Raising a lower bound a few operators at a time: 8 electrons in 7 orbitals of [CH₃CH₂···H···H]⁻ with H1 1.79 Å from C2 and 0.82 Å from H9

The reacting complex [CH₃CH₂···H···H]⁻, with H1 1.79 Å from C2 and 0.82 Å from H9, in a straight line. Bond lengths in Å: C2–H4, C2–H5 1.09. We keep 8 electrons in 7 atom-centred combinations of RHF/6-31G* orbitals, and freeze the other 12. They are 1 = sp(C2→H4), 2 = s(H4), 3 = sp(C2→H5), 4 = s(H5), 5 = s(H1), 6 = s(H9), 7 = sp(C2).

Let a_p and b_p remove an up and a down electron from orbital p, and E_pq = a_p†a_q + b_p†b_q. Then H = Σ h_pq E_pq + ½ Σ (pq|rs) (E_pq E_rs − δ_qr E_ps) is defined by these rounded integrals, with h_pq = h_qp and (pq|rs) = (qp|rs) = (rs|pq). Any others are set to zero. That can drop small repulsion integrals, apart from their mean field, which we add to h. With that and the rounding, this H is only a model of the active space. Energies are in millihartree.
h11 = −2954, h22 = −2257, h33 = −2954, h44 = −2257, h55 = −2274, h66 = −1802, h77 = −2830, h12 = −385, h13 = −105, h14 = −72, h15 = −8, h16 = 2, h17 = −96, h23 = −72, h24 = −47, h25 = −19, h26 = −1, h27 = −84, h34 = −385, h35 = −8, h36 = 2, h37 = −96, h45 = −19, h46 = −1, h47 = −84, h56 = −305, h57 = −127, h67 = 8
(11|11) = 792, (11|22) = 489, (11|33) = 648, (11|44) = 376, (11|55) = 286, (11|66) = 186, (11|77) = 569, (22|22) = 793, (22|33) = 376, (22|44) = 262, (22|55) = 219, (22|66) = 158, (22|77) = 353, (33|33) = 792, (33|44) = 489, (33|55) = 286, (33|66) = 186, (33|77) = 569, (44|44) = 793, (44|55) = 219, (44|66) = 158, (44|77) = 353, (55|55) = 829, (55|66) = 452, (55|77) = 369, (66|66) = 732, (66|77) = 223, (77|77) = 627
(12|12) = 14, (13|13) = 67, (14|14) = 6, (17|17) = 55, (23|23) = 6, (27|27) = 7, (34|34) = 14, (37|37) = 55, (47|47) = 7, (56|56) = 10, (57|57) = 9
(11|13) = 30, (11|14) = 20, (11|17) = 28, (11|23) = 7, (11|34) = −23, (11|35) = 7, (11|37) = −16, (11|47) = 16, (11|56) = −8, (11|57) = −20, (11|67) = 16, (22|12) = 19, (22|13) = 24, (22|14) = 14, (22|17) = 22, (22|23) = −18, (22|24) = −6, (22|25) = −6, (22|27) = −23, (22|34) = −8, (22|37) = −18, (22|47) = 6, (22|57) = −6, (33|12) = −23, (33|13) = 30, (33|14) = 7, (33|15) = 7, (33|17) = −16, (33|23) = 20, (33|27) = 16, (33|37) = 28, (33|56) = −8, (33|57) = −20, (33|67) = 16, (44|12) = −8, (44|13) = 24, (44|14) = −18, (44|17) = −18, (44|23) = 14, (44|24) = −6, (44|27) = 6, (44|34) = 19, (44|37) = 22, (44|45) = −6, (44|47) = −23, (44|57) = −6, (55|13) = −14, (55|15) = −6, (55|17) = 16, (55|27) = 14, (55|35) = −6, (55|37) = 16, (55|47) = 14, (55|57) = −13, (66|13) = −7, (66|17) = 7, (66|27) = 7, (66|37) = 7, (66|47) = 7, (66|57) = −12, (66|67) = 15, (77|12) = −17, (77|13) = −17, (77|14) = 14, (77|17) = 28, (77|23) = 14, (77|27) = 19, (77|34) = −17, (77|37) = 28, (77|47) = 19, (77|56) = −11, (77|57) = −6, (77|67) = 15
(12|13) = 6, (12|37) = −7, (13|17) = −6, (13|27) = −7, (13|34) = 6, (13|37) = −6, (13|47) = −7, (14|17) = 6, (14|37) = −6, (17|23) = −6, (17|34) = −7, (17|47) = 7, (23|37) = 6, (27|37) = 7

E₀ is the lowest energy of this finite-basis H for 8 electrons with total spin 0. ⟨H⟩ is linear in the moments γ_pq = ⟨E_pq⟩ and Γ(pq|rs) = ⟨E_pq E_rs⟩ − δ_qr γ_ps, the spin-free one- and two-electron reduced density matrices (RDMs). As H is real, we can take the state to be real, with γ_pq = γ_qp and Γ(pq|rs) = Γ(rs|pq) = Γ(qp|sr). Minimizing ⟨H⟩ over all values of the moments that meet a chosen set of necessary conditions is a semidefinite program, and gives a lower bound (the variational 2-RDM method, or bootstrap).

Our operators are the excitations E_pq, the triplet excitations M_pq = √6 b_p†a_q, the singlet pairs S_pq = b_q a_p + b_p a_q, the triplet pairs T_pq = √6 a_q a_p, the hole pairs S† and T†, and c_p = √2 a_p and c†. The square roots only clear fractions. Averaging a state over all directions of its spin leaves γ and Γ unchanged, so we always do so, for trial states too. Then γ and Γ determine the averages of our operators' products. Normal ordering gives
⟨E_pq†E_rs⟩ = δ_pr γ_qs + Γ(qp|rs)
⟨S_pq†S_rs⟩ = Γ(pr|qs) + Γ(ps|qr)

The N-representability conditions that we impose are:
- Sum rules, two for the number of electrons and one for the total spin: Σ γ_pp = 8, Σ_r Γ(pq|rr) = 7γ_pq and Σ_r Γ(pr|rq) = −2γ_pq.
- Box bounds: 0 ≤ γ_pp ≤ 2, 0 ≤ Γ(pp|qq) ≤ 4, and any other γ is within ±1 and Γ within ±2.
- ⟨A†A⟩ ≥ 0 for each single operator A above.
- The square O†O has ⟨O†O⟩ ≥ 0 for every real combination O of the operators in a chosen basis, so that their moment matrix ⟨A†B⟩ is positive semidefinite. It has a block for each type of operator, and the constant 1 counts as type E. Complete blocks give the P (S, T), Q (S†, T†) and G (E, M) conditions.

This H is small enough to diagonalize, so we do that first. To make a trial state, we take the main kets of the exact lowest state, and optimize and round their amplitudes. This trial state, which we don't normalize, gives an upper bound. In its kets, pq creates the singlet pair a_p†b_q† + a_q†b_p†, and pp creates a_p†b_p†.
ψ = 100|12 34 66 77⟩ + 93|12 34 56 77⟩ + 84|12 44 66 77⟩ + 84|22 34 66 77⟩ + 82|11 34 66 77⟩ + 82|12 33 66 77⟩ + 80|12 44 56 77⟩ + 80|22 34 56 77⟩ + 75|11 34 56 77⟩ + 75|12 33 56 77⟩ + 74|11 44 66 77⟩ + 74|22 33 66 77⟩ + 70|22 33 56 77⟩ + 69|11 44 56 77⟩ + 66|22 44 66 77⟩ + 65|11 33 66 77⟩ + 65|22 44 56 77⟩ + 58|11 33 56 77⟩ + 56|12 34 55 77⟩ + 49|12 34 57 66⟩ + 49|12 44 55 77⟩ + 49|22 34 55 77⟩ + 45|11 34 57 66⟩ + 45|12 33 57 66⟩ + 44|11 34 55 77⟩ + 44|12 33 55 77⟩ + 42|11 44 55 77⟩ + 42|22 33 55 77⟩ − 40|12 34 55 67⟩ + 40|22 44 55 77⟩ + 39|11 33 57 66⟩ + 38|12 44 57 66⟩ + 38|22 34 57 66⟩ − 37|11 34 55 67⟩ + 37|11 44 57 66⟩ − 37|12 33 55 67⟩ + 37|22 33 57 66⟩ + 34|11 33 55 77⟩ − 32|12 44 55 67⟩ − 32|22 34 55 67⟩ − 31|11 33 55 67⟩ − 31|11 44 55 67⟩ − 31|22 33 55 67⟩ + 27|22 44 57 66⟩ − 23|22 44 55 67⟩ + 16|11 34 55 66⟩ + 16|12 33 55 66⟩ + 16|12 34 55 66⟩ + 15|11 33 55 66⟩ + 12|11 44 55 66⟩ + 12|22 33 55 66⟩ + 11|12 44 55 66⟩ + 11|22 34 55 66⟩ + 7|22 44 55 66⟩ − 3|11 22 33 66⟩ − 3|11 22 34 56⟩ − 3|11 22 34 66⟩ − 3|11 22 44 66⟩ − 3|11 33 44 66⟩ − 3|12 33 44 56⟩ − 3|12 33 44 66⟩ + 3|13 24 56 77⟩ + 3|13 24 66 77⟩ − 3|22 33 44 56⟩ − 3|22 33 44 66⟩ − 2|11 22 33 56⟩ − 2|11 22 34 55⟩ − 2|11 22 44 56⟩ − 2|11 22 56 77⟩ − 2|11 22 66 77⟩ − 2|11 33 44 56⟩ − 2|12 33 44 55⟩ + 2|13 24 55 77⟩ − 2|33 44 56 77⟩ − |11 24 56 77⟩ + |11 26 34 57⟩ + |11 26 34 77⟩ + |12 33 46 57⟩ + |12 33 46 77⟩ + |12 35 44 67⟩ − |12 36 44 77⟩ − |12 37 44 66⟩ + |14 27 35 66⟩ − |14 27 36 55⟩ + |15 22 34 67⟩ + |15 23 47 66⟩ − |16 22 34 77⟩ − |16 23 47 55⟩ − |17 22 34 66⟩ − |24 33 56 77⟩
Its energy is U ≈ −12198.830, and its correlation energy, counted from the determinant of its most occupied natural orbitals, is 48. The orbitals hold 1.00, 1.00, 1.00, 1.00, 0.92, 1.31 and 1.77 electrons. By the gap we mean U minus the lower bound, and by a gain or loss a rise or fall of the lower bound. We also solve with complete blocks beforehand, and use that bound and E₀ to judge our progress and decide when to stop.

We start from 49 operators, and add 23 by a quick search that, after each solve, takes the candidate with the highest estimated gain per operator. That gives this basis:
Complete blocks: S†, T†
Block E: E11, E33, E55, E66, E76
Block S: all but S11, S13, S14, S16, S23, S24, S26, S33, S36 and S46
The bound is then −12309.0.

At each step we look for single operators or small groups that would rule out the current minimizer, and shortlist them, mainly by cheap estimates that use ψ. We try each candidate by solving again, and keep the one that raises the bound most per operator. Those that we show or work through are picked afterwards: the winner, and a sample that favours large gains and violations. Choices are made before rounding, and ties or very near ties are broken arbitrarily. Gains, losses and computed bounds follow from the rounded gaps, so a very small gain or loss shows as zero. Moments, matrix entries, weights and other diagnostics are each rounded from unrounded values, so they can disagree in the last digits, or show as zero when small. Numbers are computed in floating point unless they are called proved. Proved bounds are rounded outwards, and the windows between them come from the printed numbers, as do percentages. By the minimizer we mean the optimal moments, taken near their analytic centre if they aren't unique.

The dual solution is a certificate: it writes ⟨H⟩ as the bound plus nonnegative terms, such as weighted squares. A term's slack is its value in ψ, so the slacks add up to the gap and show where the bound, or ψ, falls short. In a tight certificate, an operator's square can therefore have a large weight only if the operator nearly annihilates ψ. A certificate's split into squares isn't unique, so squares that we quote in different places can come from different splits. If a square averages to −v at the minimizer, forcing it up to zero should raise the bound by about kv²/2, where k is its stiffness. A new operator often gains more than that, since it allows other squares too. One extra solve gives the stiffness of every square: 1/k = gᵀ(∇²Φ)⁻¹g, where g is the gradient of that average with respect to the independent moments, and Φ = −μ Σ log det is the interior-point solver's barrier, summed over the blocks and scalar inequalities, at the central path's point with μ = gap/200.

Step 1. The gap is 110.2. We try 30 candidates, and show 10.
Slack in each block or other part of the certificate, leaving out any that rounds to zero: E 37, S 6, S† 41, T† 26.
Terms with most slack, taking at most one from each block: the square of E11 + E33 − 0.99 E66 + 0.84 E76 + … with weight 49 has 37; the square of S11† + 0.99 S33† + 0.65 S12† + 0.64 S34† + … with weight 39 has 11.
The off-diagonal moments that lower the minimizer's energy most, relative to ψ, are Γ(13|13) = −0.17 (0.00 in ψ; coefficient 67 in ⟨H⟩, counting every term with this moment), Γ(13|55) = 0.38 (0.00 in ψ; coefficient −28 in ⟨H⟩) and Γ(13|22) = −0.18 (0.00 in ψ; coefficient 48 in ⟨H⟩).
add | lowest eigenvector of the enlarged matrix | eigenvalue −v | eigenvector's square in ψ | k | kv²/2 | gain
1 | 0.6 E66 − 0.4 E76 − 0.3 E11 − 0.5 + … | −0.021 | 0.091 | 15000 | 3.3 | 3.9
E21 | 0.6 E11 − 0.5 E66 + 0.3 E33 + 0.3 E21 + … | −0.070 | 0.069 | 2400 | 5.9 | 7.8
E43 | 0.6 E33 − 0.5 E66 + 0.3 E11 + 0.3 E43 + … | −0.070 | 0.069 | 2400 | 5.9 | 7.8
E75 | 0.6 E75 − 0.5 E11 − 0.5 E33 + 0.4 E55 + … | −0.050 | 0.16 | 1700 | 2.1 | 3.1
S13, S23 | 0.5 S13 − 0.5 S23 + 0.4 S56 − 0.4 S55 + … | −0.79 | 0.009 | 2.5 | 0.8 | 5.6
S14 | 0.5 S14 − 0.5 S56 + 0.4 S55 − 0.2 S44 + … | −0.39 | 0.16 | 4.6 | 0.3 | 1.8
S23 | 0.5 S23 − 0.5 S56 + 0.4 S55 − 0.2 S22 + … | −0.39 | 0.16 | 4.6 | 0.3 | 1.8
S24 | 0.5 S24 + 0.5 S56 − 0.5 S55 + 0.3 S57 + … | −0.33 | 0.14 | 4.2 | 0.2 | 0.4
S26 | 0.6 S26 − 0.5 S25 + 0.4 S56 − 0.3 S55 + … | −0.18 | 0.020 | 73 | 1.2 | 1.6
S33 | 0.6 S33 + 0.5 S22 − 0.4 S12 − 0.3 S34 + … | −0.26 | 0.014 | 67 | 2.3 | 2.8
We keep E21, which moves an electron from sp(C2→H4) to s(H4). The new certificate has E21 in the square of E66 − 0.99 E11 − 0.84 E76 − 0.31 E21 + …, with weight 63.

Step 2. The gap is 102.4. We try 31 candidates, and show 11.
(a) The minimizer has Γ(33|55) = 1.18 (0.92 in ψ) and Γ(33|66) = 1.44 (1.32 in ψ). For A = E33, B = E55, C = E66 and D = E43,
⟨A†A⟩ = γ33 + Γ(33|33) = 1.49
⟨A†B⟩ = Γ(33|55) = 1.18, ⟨B†B⟩ = γ55 + Γ(55|55) = 1.30
⟨A†C⟩ = Γ(33|66) = 1.44, ⟨B†C⟩ = Γ(55|66) = 0.96, ⟨C†C⟩ = γ66 + Γ(66|66) = 2.06
⟨A†D⟩ = Γ(33|34) = 0.48, ⟨B†D⟩ = Γ(34|55) = 0.84, ⟨C†D⟩ = Γ(34|66) = 1.27, ⟨D†D⟩ = γ33 + Γ(34|43) = 1.59
So O = A − 0.7B − 0.7C + 0.6D has ⟨O†O⟩ = −0.21, against 0.12 in ψ.
Adding E43 would give the enlarged matrix the lowest eigenvalue −0.14, whose eigenvector's square has stiffness 770, which suggests a gain of 7.5. It gains 8.6.
(b) The minimizer has Γ(11|11) = 0.26 (0.42 in ψ), Γ(11|12) = 0.50, Γ(11|22) = 0.63 and Γ(12|21) = 0.62. For O = S11 − 0.7 S12,
⟨O†O⟩ = 2Γ(11|11) + 0.49[Γ(11|22) + Γ(12|21)] − 2.8Γ(11|12) = 0.52 + 0.61 − 1.40 = −0.27, against 0.028 in ψ.
Adding S11 would give eigenvalue −0.46 and stiffness 59, so we expect 6.2. It gains 6.2.
Gains from other candidates: E13, E14 and E44 → 8.0; E22 → 2.8; E42 → 2.6; S13 and S14 → 6.7; S14 → 3.6; S23 → 2.3; S33 → 1.8; S36 → 3.1; T13, T23 and T24 → 6.4.
We keep E43, which moves an electron from sp(C2→H5) to s(H5).

Step 3. The gap is 93.8. We try 31 candidates, and show 11.
(a) The minimizer has Γ(11|33) = 0.86 (0.98 in ψ) and Γ(11|57) = 0.56 (0.51 in ψ; coefficient −40 in ⟨H⟩). For A = E75, B = E55, C = E11 and D = E33,
⟨A†A⟩ = γ55 + Γ(57|75) = 0.404
⟨A†B⟩ = Γ(55|57) = 0.251, ⟨B†B⟩ = γ55 + Γ(55|55) = 1.287
⟨A†C⟩ = Γ(11|57) = 0.561, ⟨B†C⟩ = Γ(11|55) = 0.981, ⟨C†C⟩ = γ11 + Γ(11|11) = 1.355
⟨A†D⟩ = Γ(33|57) = 0.561, ⟨B†D⟩ = Γ(33|55) = 0.981, ⟨C†D⟩ = Γ(11|33) = 0.860, ⟨D†D⟩ = γ33 + Γ(33|33) = 1.355
So O = A + 0.6B − 0.5C − 0.5D has ⟨O†O⟩ = −0.023, against 0.17 in ψ.
Adding E75 would give eigenvalue −0.047 and stiffness 2500, so we expect 2.8. It gains 5.0.
(b) The minimizer has Γ(25|35) = −0.155 (0.00 in ψ; coefficient 0 in ⟨H⟩), Γ(26|35) = 0.16 (0.00 in ψ; coefficient 0 in ⟨H⟩), Γ(25|36) = 0.16 (0.00 in ψ; coefficient 0 in ⟨H⟩), Γ(22|33) = 1.16, Γ(23|32) = −0.53, Γ(55|55) = 0.34, Γ(55|56) = 0.365, Γ(55|66) = 0.95 and Γ(56|65) = 0.20. For O = S55 + 0.8 S23 − 0.8 S56,
⟨O†O⟩ = 2Γ(55|55) + 0.64[Γ(22|33) + Γ(23|32)] + 0.64[Γ(55|66) + Γ(56|65)] + 3.2Γ(25|35) − 3.2Γ(55|56) − 1.28[Γ(25|36) + Γ(26|35)] = 0.68 + 0.40 + 0.74 − 0.50 − 1.17 − 0.41 = −0.26, against 0.56 in ψ.
Adding S23 would give eigenvalue −0.37 and stiffness 4.4, so we expect 0.3. It gains 1.7.
Gains from other candidates: E12 → 2.5; E24 → 2.6; E37 → 1.3; E71 → 2.4; E72 → 2.5; S11 → 3.8; S13 → 1.2; S13 and S23 → 5.4; S33 → 3.8.
We keep E75, which moves an electron from s(H1) to sp(C2).

Step 4. The gap is 88.8. We try 31 candidates, and show 7.
(a) The minimizer has Γ(12|34) = 0.74 (0.94 in ψ; coefficient 0 in ⟨H⟩) and Γ(11|11) = 0.34 (0.42 in ψ). For A = E11, B = E12, C = E43 and D = E34,
⟨A†A⟩ = γ11 + Γ(11|11) = 1.338
⟨A†B⟩ = γ12 + Γ(11|12) = 1.447, ⟨B†B⟩ = γ22 + Γ(12|21) = 1.60
⟨A†C⟩ = Γ(11|34) = 1.008, ⟨B†C⟩ = Γ(12|34) = 0.74, ⟨C†C⟩ = γ33 + Γ(34|43) = 1.59
⟨A†D⟩ = Γ(11|34) = 1.01, ⟨B†D⟩ = Γ(12|43) = 1.08, ⟨C†D⟩ = Γ(34|34) = 0.32, ⟨D†D⟩ = γ44 + Γ(34|43) = 1.60
So O = A − 0.7B − 0.3C − 0.1D has ⟨O†O⟩ = −0.070, against 0.057 in ψ.
Adding E12 and E34 would give eigenvalue −0.17 and stiffness 330, so we expect 4.8. They gain 8.5, and separately they gain 2.9 and 2.9.
(b) The minimizer has Γ(11|11) = 0.338 (0.42 in ψ), Γ(13|14) = 0.14 (0.00 in ψ; coefficient 0 in ⟨H⟩), Γ(11|12) = 0.503, Γ(11|22) = 0.68, Γ(12|21) = 0.59, Γ(13|24) = −0.03, Γ(14|23) = −0.01, Γ(33|44) = 0.68 and Γ(34|43) = 0.59. For O = S11 − 0.7 S12 − 0.2 S34,
⟨O†O⟩ = 2Γ(11|11) + 0.49[Γ(11|22) + Γ(12|21)] + 0.04[Γ(33|44) + Γ(34|43)] − 2.8Γ(11|12) − 0.8Γ(13|14) + 0.28[Γ(13|24) + Γ(14|23)] = 0.676 + 0.622 + 0.051 − 1.408 − 0.112 − 0.011 = −0.182, against 0.078 in ψ.
Adding S11 would give eigenvalue −0.34 and stiffness 62, so we expect 3.6. It gains 4.1.
Gains from other candidates: E12 and E73 → 5.2; E71 → 2.2; S13 → 1.0; S26 → 2.1; S33 → 4.1.
We keep E12 and E34. The operator E12 − E11 takes an electron from the antibonding combination of s(H4) and sp(C2→H4), φ2 − φ1 (where φ_p is orbital p), which holds only 0.017 electrons. So its square averages to only 0.049 in ψ, against 1.6 for E12 alone. The new certificate has E12 in the square of E11 + 0.86 E33 − 0.7 E66 − 0.22 E12 + …, with weight 67, and its cross terms with E12 supply −26 of the coefficient −46 of Γ(12|33) in ⟨H⟩.

Step 5. The gap is 80.3. We try 36 candidates, and show 10.
Terms with most slack: the square of S11† + 0.99 S33† + 0.65 S12† + 0.64 S34† + … with weight 34 has 13; the square of T34† − T12† + 0.39 T47† − 0.39 T27† + … with weight 16 has 9; the square of E33 + E11 − 0.75 E66 − 0.73 E75 + … with weight 66 has 6.
Off the diagonal, the energy is lowered most by Γ(13|13) = −0.20 (0.00 in ψ; coefficient 67 in ⟨H⟩), Γ(13|55) = 0.31 (0.00 in ψ; coefficient −28 in ⟨H⟩), Γ(13|22) = −0.17 (0.00 in ψ; coefficient 48 in ⟨H⟩) and Γ(13|44) = −0.17 (0.00 in ψ; coefficient 48 in ⟨H⟩).
add | eigenvector | −v | in ψ | k | kv²/2 | gain
E13, E14, E31, E32 | 0.5 E13 + 0.5 E31 − 0.4 E14 − 0.4 E32 + … | −0.61 | 0.093 | 52 | 10 | 16.4
E14 | 0.7 E33 − 0.3 E66 − 0.3 E75 + 0.3 E14 + … | −0.040 | 0.067 | 370 | 0.3 | 1.2
E71, E72, E73, E74 | 0.4 E72 + 0.4 E74 − 0.4 E71 − 0.4 E73 + … | −0.39 | 0.022 | 180 | 14 | 14.3
E71, E72, E74 | 0.5 E71 − 0.5 E72 − 0.4 E33 + 0.3 E34 + … | −0.32 | 0.035 | 150 | 7.7 | 9.8
E73, E74 | 0.5 E73 − 0.5 E74 + 0.4 E12 − 0.4 E11 + … | −0.27 | 0.022 | 110 | 4.0 | 5.2
M13, M14, M31, M32 | 0.5 M13 − 0.5 M31 − 0.5 M14 + 0.5 M32 | −0.56 | 0.029 | 22 | 3.4 | 3.0
S11 | 0.6 S11 + 0.5 S44 − 0.4 S34 − 0.3 S12 + … | −0.28 | 0.015 | 80 | 3.1 | 3.7
S14 | 0.5 S14 − 0.4 S56 − 0.4 S44 + 0.3 S55 + … | −0.20 | 0.12 | 8.1 | 0.2 | 1.7
S33 | 0.6 S33 + 0.5 S22 − 0.4 S12 − 0.3 S34 + … | −0.28 | 0.015 | 80 | 3.1 | 3.7
T23, T24, T34, T45 | 0.6 T24 − 0.6 T23 − 0.5 T34 − 0.2 T45 | −0.46 | 0.074 | 62 | 6.6 | 5.6
We keep E13, E14, E31 and E32. The operator E14 − E13 takes an electron from the antibonding combination of s(H5) and sp(C2→H5), φ4 − φ3, which holds only 0.017 electrons. So its square averages to only 0.018 in ψ, against 0.51 for E14 alone. The new certificate has E14 in the square of E13 − 0.92 E14 + 0.89 E31 − 0.75 E32 + …, with weight 14.

Step 6. The gap is 63.9. We try 31 candidates.
As a check, we then solve for each operator not yet in block E, with these gains: the constant → 3.5; E15 → 1.2; E16 → 0.8; E17 → 1.6; E22 → 5.8; E23 → 4.5; E24 → 1.4; E25 → 0.9; E26 → 0.8; E27 → 1.9; E35 → 1.2; E36 → 0.8; E37 → 1.6; E41 → 4.5; E42 → 1.4; E44 → 5.8; E45 → 0.9; E46 → 0.8; E47 → 1.9; E51 → 0.3; E52 → 0.9; E53 → 0.3; E54 → 0.9; E56 → 0.6; E57 → 2.0; E61 → 0.2; E62 → 0.5; E63 → 0.2; E64 → 0.5; E65 → 0.6; E67 → 1.4; E71 → 3.9; E72 → 4.3; E73 → 3.9; E74 → 4.3; E77 → 2.6.
The best of these is also the best of our candidates. We keep E22, which counts the electrons in s(H4). The operator E22 − E21 takes an electron from the antibonding combination of s(H4) and sp(C2→H4), φ2 − φ1, which holds only 0.017 electrons. So its square averages to only 0.049 in ψ, against 1.4 for E22 alone. The new certificate has E22 in the square of E11 − 0.95 E22 + 0.82 E21 − 0.3 E31 − 0.13 E13 + …, with weight 44, and its cross terms with E22 supply 36 of the coefficient 48 of Γ(13|22) in ⟨H⟩.

Step 7. The gap is 58.1. We try 31 candidates, and show 13.
Terms with most slack: the square of S44† + 0.97 S34† − 0.8 S24† + 0.63 S77† + … with weight 31 has 7; the square of T47† − 0.91 T27† + 0.84 T34† − 0.7 T25† + … with weight 6.6 has 6.
(a) The minimizer has Γ(12|37) = −0.22 (0.00 in ψ; coefficient −14 in ⟨H⟩) and Γ(11|37) = 0.18 (0.00 in ψ; coefficient −32 in ⟨H⟩). For A = E73, B = E11 and C = E12,
⟨A†A⟩ = γ33 + Γ(37|73) = 0.17
⟨A†B⟩ = Γ(11|37) = 0.18, ⟨B†B⟩ = γ11 + Γ(11|11) = 1.41
⟨A†C⟩ = Γ(12|37) = −0.22, ⟨B†C⟩ = γ12 + Γ(11|12) = 1.43, ⟨C†C⟩ = γ22 + Γ(12|21) = 1.60
So O = A − 0.9B + 0.8C has ⟨O†O⟩ = −0.40, against 0.16 in ψ.
Adding E73 would give eigenvalue −0.24 and stiffness 190, so we expect 5.5. It gains 6.5.
(b) The minimizer has Γ(12|37) = −0.22 (0.00 in ψ; coefficient −14 in ⟨H⟩) and Γ(11|37) = 0.18 (0.00 in ψ; coefficient −32 in ⟨H⟩). For A = E73, B = E11, C = E12 and D = E74,
⟨A†A⟩ = γ33 + Γ(37|73) = 0.17
⟨A†B⟩ = Γ(11|37) = 0.18, ⟨B†B⟩ = γ11 + Γ(11|11) = 1.41
⟨A†C⟩ = Γ(12|37) = −0.22, ⟨B†C⟩ = γ12 + Γ(11|12) = 1.43, ⟨C†C⟩ = γ22 + Γ(12|21) = 1.60
⟨A†D⟩ = γ34 + Γ(37|74) = 0.15, ⟨B†D⟩ = Γ(11|47) = −0.07, ⟨C†D⟩ = Γ(12|47) = 0.06, ⟨D†D⟩ = γ44 + Γ(47|74) = 0.12
So O = A − 0.8B + 0.8C − 0.7D has ⟨O†O⟩ = −0.67, against 0.049 in ψ.
Adding E73 and E74 would give eigenvalue −0.36 and stiffness 140, so we expect 9.1. They gain 10.5, and separately they gain 6.5 and 5.7.
Gains from other candidates: E23 → 3.6; E37 → 2.8; E44 → 5.7; E74 → 5.7; E77 → 4.5; M33 and M43 → 1.1; S11 → 3.0; S13 and S14 → 5.8; S14 → 2.5; S24 → 1.8; S33 → 1.5.
We keep E73, which moves an electron from sp(C2→H5) to sp(C2).

Step 8. The gap is 51.6. We try 29 candidates, and show 7.
(a) The minimizer has Γ(12|15) = −0.089 (0.00 in ψ; coefficient 0 in ⟨H⟩), Γ(11|15) = 0.068 (0.00 in ψ; coefficient 0 in ⟨H⟩), Γ(11|11) = 0.41, Γ(11|55) = 0.934, Γ(12|55) = 0.901, Γ(15|51) = −0.458, Γ(15|52) = −0.457, Γ(22|55) = 0.951 and Γ(25|52) = −0.486. For O = S15 − S25 − 0.4 S11,
⟨O†O⟩ = [Γ(11|55) + Γ(15|51)] + [Γ(22|55) + Γ(25|52)] + 0.32Γ(11|11) − 2[Γ(12|55) + Γ(15|52)] − 1.6Γ(11|15) + 1.6Γ(12|15) = 0.476 + 0.465 + 0.131 − 0.888 − 0.109 − 0.142 = −0.067, against 0.15 in ψ.
Adding S11 would give eigenvalue −0.24 and stiffness 120, so we expect 3.5. It gains 3.0.
(b) The minimizer has Γ(13|44) = −0.07 (0.00 in ψ; coefficient 48 in ⟨H⟩) and Γ(14|44) = 0.05 (0.00 in ψ; coefficient −36 in ⟨H⟩). For A = E13, B = E44, C = E14 and D = E43,
⟨A†A⟩ = γ33 + Γ(13|31) = 0.476
⟨A†B⟩ = Γ(13|44) = −0.070, ⟨B†B⟩ = γ44 + Γ(44|44) = 1.345
⟨A†C⟩ = γ34 + Γ(13|41) = 0.444, ⟨B†C⟩ = Γ(14|44) = 0.050, ⟨C†C⟩ = γ44 + Γ(14|41) = 0.52
⟨A†D⟩ = Γ(13|34) = 0.027, ⟨B†D⟩ = γ34 + Γ(34|44) = 1.436, ⟨C†D⟩ = Γ(14|34) = −0.012, ⟨D†D⟩ = γ33 + Γ(34|43) = 1.65
So O = A + B − 0.9C − 0.9D has ⟨O†O⟩ = −0.10, against 0.064 in ψ.
Adding E44 would give eigenvalue −0.11 and stiffness 380, so we expect 2.3. It gains 5.1.
Gains from other candidates: E15 → 1.9; E74 → 4.0; E77 → 4.5; S13 → 1.9; S23 → 0.8.
We keep E44, which counts the electrons in s(H5). The operator E44 − E43 takes an electron from the antibonding combination of s(H5) and sp(C2→H5), φ4 − φ3, which holds only 0.017 electrons. So its square averages to only 0.049 in ψ, against 1.4 for E44 alone. The new certificate has E44 in the square of E33 − 0.99 E44 + 0.93 E43 − 0.62 E34 + …, with weight 48.

Step 9. The gap is 46.5. We try 31 candidates, and show 8.
Slack by part: E 8.9, S 6.3, S† 22.4, T† 8.9.
Off the diagonal, the energy is lowered most by γ57 = 0.524 (0.492 in ψ; coefficient −254 in ⟨H⟩), Γ(17|44) = 0.16 (0.00 in ψ; coefficient −36 in ⟨H⟩) and Γ(17|22) = −0.10 (0.00 in ψ; coefficient 44 in ⟨H⟩).
add | eigenvector | −v | in ψ | k | kv²/2 | gain
1 | 0.4 E22 + 0.3 E44 − 0.3 E21 − 0.7 + … | −0.017 | 0.013 | 37000 | 5.3 | 7.5
E15 | 0.5 E33 + 0.4 E15 + 0.4 E73 − 0.3 E34 + … | −0.13 | 0.12 | 160 | 1.4 | 3.0
E77 | 0.5 E77 − 0.4 E22 − 0.4 E44 − 0.4 E75 + … | −0.10 | 0.037 | 1100 | 5.5 | 7.5
M33, M43 | 0.8 M43 + 0.6 M33 | −0.032 | 0.0054 | 1300 | 0.7 | 0.7
S11 | 0.6 S11 − 0.4 S15 + 0.4 S25 − 0.3 S12 + … | −0.27 | 0.013 | 130 | 4.7 | 3.1
S13 | 0.6 S13 + 0.5 S56 − 0.4 S55 + 0.3 S57 + … | −0.43 | 0.16 | 3.8 | 0.4 | 2.6
S13, S14 | 0.5 S13 − 0.5 S14 + 0.4 S56 − 0.4 S55 + … | −0.88 | 0.008 | 1.3 | 0.5 | 4.4
S23 | 0.5 S23 − 0.5 S56 + 0.4 S55 − 0.3 S57 + … | −0.40 | 0.16 | 2.3 | 0.2 | 0.9
We keep the constant.

Step 10. The gap is 39.0. We try 30 candidates, and show 7.
(a) The minimizer has Γ(17|43) = −0.17 (0.00 in ψ; coefficient −14 in ⟨H⟩) and Γ(17|44) = 0.09 (0.00 in ψ; coefficient −36 in ⟨H⟩). For A = E71, B = E43 and C = E44,
⟨A†A⟩ = γ11 + Γ(17|71) = 0.12
⟨A†B⟩ = Γ(17|43) = −0.17, ⟨B†B⟩ = γ33 + Γ(34|43) = 1.61
⟨A†C⟩ = Γ(17|44) = 0.09, ⟨B†C⟩ = γ34 + Γ(34|44) = 1.46, ⟨C†C⟩ = γ44 + Γ(44|44) = 1.39
So O = A + 0.9B − 0.9C has ⟨O†O⟩ = −0.28, against 0.16 in ψ.
Adding E71 would give eigenvalue −0.19 and stiffness 240, so we expect 4.3. It gains 6.2.
(b) The minimizer has Γ(12|15) = −0.09 (0.00 in ψ; coefficient 0 in ⟨H⟩) and Γ(11|15) = 0.07 (0.00 in ψ; coefficient 0 in ⟨H⟩). For A = S11, B = S25, C = S15 and D = S12,
⟨A†A⟩ = 2Γ(11|11) = 0.79
⟨A†B⟩ = 2Γ(12|15) = −0.17, ⟨B†B⟩ = Γ(22|55) + Γ(25|52) = 0.47
⟨A†C⟩ = 2Γ(11|15) = 0.14, ⟨B†C⟩ = Γ(12|55) + Γ(15|52) = 0.44, ⟨C†C⟩ = Γ(11|55) + Γ(15|51) = 0.47
⟨A†D⟩ = 2Γ(11|12) = 0.97, ⟨B†D⟩ = Γ(12|25) + Γ(15|22) = 0.05, ⟨C†D⟩ = Γ(11|25) + Γ(12|51) = −0.05, ⟨D†D⟩ = Γ(11|22) + Γ(12|21) = 1.25
So O = A + 0.9B − 0.8C − 0.7D has ⟨O†O⟩ = −0.56, against 0.043 in ψ.
Adding S11 would give eigenvalue −0.25 and stiffness 140, so we expect 4.4. It gains 3.2.
Gains from other candidates: E23 → 2.0; E25 → 2.1; S13 and S14 → 5.0; S14 → 2.2; S16 → 1.5.
We keep E71, which moves an electron from sp(C2→H4) to sp(C2).

Step 11. The gap is 32.8. We try 31 candidates, and show 11.
Terms with most slack: the square of S77† + 0.5 S12† + 0.49 S34† + 0.47 S11† + … with weight 46 has 4.5; the square of E44 − 0.93 E22 − 0.68 E11 + 0.68 E33 + … with weight 34 has 2.5.
(a) The minimizer has Γ(24|33) = 0.05 (0.00 in ψ; coefficient 0 in ⟨H⟩) and Γ(24|42) = −0.55 (−0.51 in ψ; coefficient 0 in ⟨H⟩). For A = E24, B = E14, C = E33 and D = E34,
⟨A†A⟩ = γ44 + Γ(24|42) = 0.450
⟨A†B⟩ = Γ(14|42) = −0.492, ⟨B†B⟩ = γ44 + Γ(14|41) = 0.554
⟨A†C⟩ = Γ(24|33) = 0.046, ⟨B†C⟩ = Γ(14|33) = −0.019, ⟨C†C⟩ = γ33 + Γ(33|33) = 1.405
⟨A†D⟩ = Γ(24|43) = −0.014, ⟨B†D⟩ = Γ(14|43) = −0.031, ⟨C†D⟩ = γ34 + Γ(33|34) = 1.454, ⟨D†D⟩ = γ44 + Γ(34|43) = 1.613
So O = A + 0.9B − 0.6C + 0.5D has ⟨O†O⟩ = −0.027, against 0.040 in ψ.
Adding E24 would give eigenvalue −0.053 and stiffness 710, so we expect 1.0. It gains 1.9.
(b) The minimizer has Γ(25|35) = −0.27 (0.00 in ψ; coefficient 0 in ⟨H⟩), Γ(25|36) = 0.27 (0.00 in ψ; coefficient 0 in ⟨H⟩), Γ(26|35) = 0.27 (0.00 in ψ; coefficient 0 in ⟨H⟩), Γ(22|33) = 1.02, Γ(23|32) = −0.45, Γ(55|55) = 0.34, Γ(55|56) = 0.37, Γ(55|66) = 0.95 and Γ(56|65) = 0.22. For O = S23 + S55 − 0.8 S56,
⟨O†O⟩ = [Γ(22|33) + Γ(23|32)] + 2Γ(55|55) + 0.64[Γ(55|66) + Γ(56|65)] + 4Γ(25|35) − 1.6[Γ(25|36) + Γ(26|35)] − 3.2Γ(55|56) = 0.57 + 0.68 + 0.75 − 1.08 − 0.86 − 1.18 = −1.12, against 0.75 in ψ.
Adding S23 would give eigenvalue −0.69 and stiffness 2.0, so we expect 0.5. It gains 1.0.
Gains from other candidates: E42 → 1.9; E51 → 0.6; E52 → 1.6; E62 → 0.8; E72 → 1.7; M56 and M66 → 0.7; S13 → 1.8; S14 → 1.0; S33 → 1.3.
We keep E24, which moves an electron from s(H5) to s(H4). The operator E24 + E14 puts an electron into the bonding combination of s(H4) and sp(C2→H4), φ2 + φ1, which already holds 1.98 electrons. So its square averages to only 0.018 in ψ, against 0.49 for E24 alone. The new certificate has E24 in the square of E11 + 0.82 E44 − 0.61 E24 − 0.5 E14 − 2.07 + …, with weight 37.

Step 12. The gap is 30.9. We try 31 candidates, and show 9.
Slack by part: E 6.9, S 4.5, S† 16.1, T† 3.4.
Off the diagonal, the energy is lowered most by γ57 = 0.509 (0.492 in ψ; coefficient −254 in ⟨H⟩), Γ(13|13) = −0.05 (0.00 in ψ; coefficient 67 in ⟨H⟩) and γ13 = 0.015 (0.002 in ψ; coefficient −210 in ⟨H⟩).
add | eigenvector | −v | in ψ | k | kv²/2 | gain
E15, E53, E54 | 0.6 E54 − 0.5 E53 + 0.4 E15 − 0.3 E11 + … | −0.34 | 0.10 | 22 | 1.3 | 3.9
E15, E54 | 0.6 E73 + 0.5 E54 + 0.4 E15 − 0.3 E11 + … | −0.21 | 0.094 | 44 | 1.0 | 3.1
E23 | 0.5 E23 − 0.5 E24 + 0.4 E13 − 0.3 E14 + … | −0.020 | 0.0090 | 1100 | 0.2 | 0.6
E25 | 0.5 E24 − 0.4 E25 + 0.4 E33 − 0.3 E44 + … | −0.10 | 0.10 | 170 | 0.9 | 1.3
M56, M66 | 0.7 M66 + 0.7 M56 | −0.025 | 0.0041 | 2100 | 0.7 | 0.8
S14 | 0.6 S14 − 0.5 S56 + 0.5 S55 − 0.3 S57 + … | −0.57 | 0.18 | 2.0 | 0.3 | 0.7
S23 | 0.6 S23 − 0.5 S56 + 0.5 S55 − 0.3 S57 + … | −0.58 | 0.18 | 2.0 | 0.3 | 0.7
S24 | 0.6 S24 + 0.5 S56 − 0.5 S55 + 0.3 S57 + … | −0.51 | 0.17 | 2.6 | 0.3 | 0.7
S33 | 0.6 S33 + 0.4 S45 − 0.3 S35 − 0.3 S34 + … | −0.20 | 0.009 | 66 | 1.3 | 1.6
We keep S33, which takes a singlet pair from sp(C2→H5). To see why S33 and S34 go together, note that S33|12 33 56 77⟩ = S34|12 34 56 77⟩. These kets have amplitudes 75 and 93 in ψ, so they cancel in S33 − 0.81 S34. Its square averages to 0.0059 in ψ, against 0.83 for S33 alone. The new certificate has S33 in the square of S34 − 0.67 S44 + 0.66 S47 − 0.63 S37 − 0.61 S33 + …, with weight 13, and its cross terms with S33 supply 20 of the coefficient 56 of Γ(33|37) in ⟨H⟩.

Step 13. The gap is 29.27. We try 30 candidates, and show 10.
add | eigenvector | −v | in ψ | k | kv²/2 | gain
E23 | 0.5 E13 + 0.5 E23 − 0.4 E24 − 0.3 E14 + … | −0.020 | 0.0095 | 2000 | 0.40 | 0.95
E35 | 0.5 E11 − 0.4 E22 − 0.4 E12 + 0.3 E35 + … | −0.062 | 0.069 | 190 | 0.37 | 0.79
E41 | 0.6 E31 + 0.5 E41 + 0.3 E22 − 0.2 E44 + … | −0.017 | 0.011 | 2300 | 0.33 | 0.86
E72 | 0.6 E71 − 0.6 E72 − 0.5 E33 + 0.3 E34 + … | −0.062 | 0.0089 | 430 | 0.83 | 1.53
M65, M66, M67 | 0.8 M65 − 0.4 M66 − 0.4 M67 | −0.041 | 0.0056 | 2300 | 1.9 | 2.32
S11 | 0.6 S11 + 0.4 S25 − 0.4 S12 − 0.3 S15 + … | −0.17 | 0.010 | 100 | 1.4 | 2.69
S14 | 0.6 S14 − 0.5 S56 + 0.5 S55 − 0.3 S57 + … | −0.66 | 0.19 | 2.0 | 0.44 | 0.74
S23 | 0.6 S23 − 0.5 S56 + 0.5 S55 − 0.3 S57 + … | −0.68 | 0.19 | 2.0 | 0.46 | 0.78
S24 | 0.6 S24 + 0.5 S56 − 0.4 S55 + 0.3 S57 + … | −0.58 | 0.18 | 2.7 | 0.45 | 0.79
S36 | 0.5 S36 − 0.5 S35 + 0.3 S15 − 0.3 S25 + … | −0.081 | 0.013 | 130 | 0.43 | 1.00
We keep S11, which takes a singlet pair from sp(C2→H4). Note that S11|11 34 56 77⟩ = S12|12 34 56 77⟩. These kets have amplitudes 75 and 93 in ψ, so they cancel in S11 − 0.81 S12. Its square averages to 0.0056 in ψ, against 0.83 for S11 alone. The new certificate has S11 in the square of S12 − 0.7 S11 − 0.58 S22 − 0.54 S33 + …, with weight 18, and its cross terms with S11 supply 28 of the coefficient 67 of Γ(13|13) in ⟨H⟩.

Step 14. The gap is 26.58. We try 30 candidates, and show 7.
add | eigenvector | −v | in ψ | k | kv²/2 | gain
E53 | 0.7 E73 − 0.5 E22 + 0.4 E53 + 0.3 E21 + … | −0.041 | 0.019 | 800 | 0.67 | 0.93
E54 | 0.5 E73 − 0.4 E11 + 0.4 E54 + 0.4 E22 + … | −0.11 | 0.024 | 89 | 0.54 | 0.74
E74 | 0.6 E74 + 0.5 E11 − 0.5 E73 − 0.4 E12 + … | −0.076 | 0.0066 | 280 | 0.81 | 1.03
S13, S14 | 0.5 S14 − 0.5 S13 − 0.4 S56 + 0.4 S55 + … | −1.3 | 0.01 | 1.1 | 0.93 | 2.04
S13, S23 | 0.5 S23 − 0.5 S13 − 0.4 S56 + 0.4 S55 + … | −1.3 | 0.01 | 1.1 | 0.93 | 2.30
S14 | 0.6 S14 − 0.5 S56 + 0.5 S55 − 0.3 S57 + … | −0.76 | 0.19 | 2.0 | 0.58 | 0.75
S16 | 0.5 S16 + 0.4 S55 − 0.4 S15 − 0.3 S56 + … | −0.062 | 0.012 | 100 | 0.19 | 0.54
We keep S13 and S23. Note that S13|11 34 56 77⟩ = S23|12 34 56 77⟩. These kets have amplitudes 75 and 93 in ψ, so they cancel in S13 − 0.81 S23. Its square averages to 0.023 in ψ, against 0.47 for S13 alone. The new certificate has S23 in the square of S13 − 0.86 S23 − 0.77 S12 + 0.58 S22 + …, with weight 13, and its cross terms with S23 supply −22 of the coefficient −46 of Γ(12|33) in ⟨H⟩.

In tables, O combines the new operators, and perhaps some already in the basis, so that its square has a negative average at the minimizer.

Steps 15 to 17, showing only what we keep:
step | gap | add | O | ⟨O†O⟩ | in ψ | gain
15 | 24.28 | E53 | E73 − 0.6 E22 + 0.5 E21 + 0.5 E53 | −0.042 | 0.026 | 1.32
16 | 22.96 | E41 | E31 + 0.8 E41 − 0.6 E14 − 0.5 E24 + 0.3 E13 | −0.017 | 0.053 | 1.04
17 | 21.92 | E25 | E44 − 0.9 E33 − 0.8 E43 + 0.7 E34 + 0.6 E25 | −0.15 | 0.18 | 0.98

Step 18. The gap is 20.94. We try 30 candidates, and show 4.
Terms with most slack: the square of S56 − 0.63 S66 − 0.51 S55 − 0.27 S57 + … with weight 105 has 2.1; the square of S77† − 0.57 S23† + 0.56 S17† − 0.55 S13† + … with weight 40 has 2.1; the square of E44 + 0.75 E22 − 0.46 E14 − 2.69 + … with weight 94 has 1.9.
Off the diagonal, the energy is lowered most by Γ(13|31) = −0.56 (−0.50 in ψ; coefficient 67 in ⟨H⟩), γ57 = 0.502 (0.492 in ψ; coefficient −254 in ⟨H⟩), γ13 = 0.012 (0.002 in ψ; coefficient −210 in ⟨H⟩) and Γ(37|37) = −0.037 (−0.012 in ψ; coefficient 55 in ⟨H⟩).
Gains from some candidates: E23 → 0.71; E54 → 0.38; E57 → 0.22; S14 → 0.49.
A larger group can help where its members can't. So when progress is slow, we may also add many of a block's operators at once, and repeatedly drop those that the certificate needs least. Of the groups along the way that are small enough for one step (never over 14) and keep over 15% of the gain that the pruning starts with, we take the one that gains most per operator. Blocks that are hardly violated or lack fewer than four operators are left out. A dash means that the operators added gain too little to be worth pruning, or that pruning left no such group.
block | lowest eigenvalue if complete | missing operators | gain from all | group left by pruning | its gain | per operator
E | −0.14 | 27 | 9.94 | E56, E65 | 2.30 | 1.15
M | −0.23 | 49 | 11.61 | M65, M66, M67 | 2.16 | 0.72
S | −0.10 | 6 | 2.34 | S16, S36 | 1.20 | 0.60
T | −0.19 | 21 | 1.05 | – | – | –
We keep E56 and E65.

Steps 19 to 22, showing only what we keep:
step | gap | add | O | ⟨O†O⟩ | in ψ | gain
19 | 18.64 | E67 | E22 − 0.5 E55 − 0.48 E66 − 0.45 E21 + 0.4 E12 − 0.34 E67 | −0.0030 | 0.0057 | 1.19
20 | 17.45 | E23 | E24 − 0.6 E23 + 0.3 E14 − 0.2 E25 | −0.016 | 0.027 | 0.73
21 | 16.72 | S14 | S13 − 0.9 S14 + 0.8 S15 − 0.7 S25 | −0.13 | 0.028 | 0.72
22 | 16.00 | E52 | E71 + 0.5 E52 − 0.4 E33 + 0.4 E34 | −0.029 | 0.012 | 0.61

With 28 operators added, the bound is −12214.22 and the gap is 15.39. We stop here to keep the program small.

To judge what completing one block would gain, we can add up kv²/2 over the negative eigenvectors that it would have at the last minimizer:
block | lowest eigenvalue | Σ kv²/2 | gain
E | −0.10 | 1.0 | 4.57
M | −0.19 | 1.0 | 7.38
S | −0.091 | 0.12 | 1.10
T | −0.11 | 0.35 | 0.52
Completing every block, which gives all of P, Q and G, would leave a gap of 5.78. Adding the T1 and T2 conditions as well, ⟨O†O + OO†⟩ ≥ 0 for every cubic O, would leave 1.889.

Call an orbital full if it holds over 1.5 electrons in ψ, empty if under 0.5, and otherwise half-full. This is what the bound loses when a whole class of operators is taken out of the basis, leaving aside the constant and any linear operators:
block | takes electrons from | puts them into | operators | loss
E | half-full | half-full | 22 | 131.5
E | full | half-full | 1 | 1.21
E | half-full | full | 4 | 10.93
S | half-full, half-full | – | 16 | 16.4
S | full, half-full | – | 6 | 6.57
S | full, full | – | 1 | 2.08
S† | – | half-full, half-full | 21 | 144.3
S† | – | full, half-full | 6 | 61.8
S† | – | full, full | 1 | 39.0
T† | – | half-full, half-full | 15 | 47.2
T† | – | full, half-full | 6 | 41.3

The sum-of-squares certificate for the conditions that we chose, rounded to rational numbers and verified in exact arithmetic, proves E₀ ≥ −12214.23. These are some of its main squares:
weight | operator | slack
227 | E66 − 0.7 E65 + 0.33 E56 − 1 + … | 0.5
219 | E22 + 0.56 E12 − 0.54 E21 − 1.01 + … | 0.7
194 | E44 − 0.6 E43 + 0.59 E34 − 0.92 + … | 0.7
140 | E55 − 0.58 E76 − 0.54 E56 − 0.55 + … | 0.8
89 | S12† + 0.7 S22† + 0.52 S11† + 0.08 S14† + … | 0.2
45 | S34 − 0.71 S44 − 0.52 S33 + 0.23 S47 + … | 0.5

With the trial state, we have proved −12214.23 ≤ E₀ ≤ −12198.82, a window of 15.41, or 32% of ψ's correlation energy. Our earlier diagonalization gave E₀ ≈ −12200.69, so the lower bound is off by 13.54 and the upper by 1.87.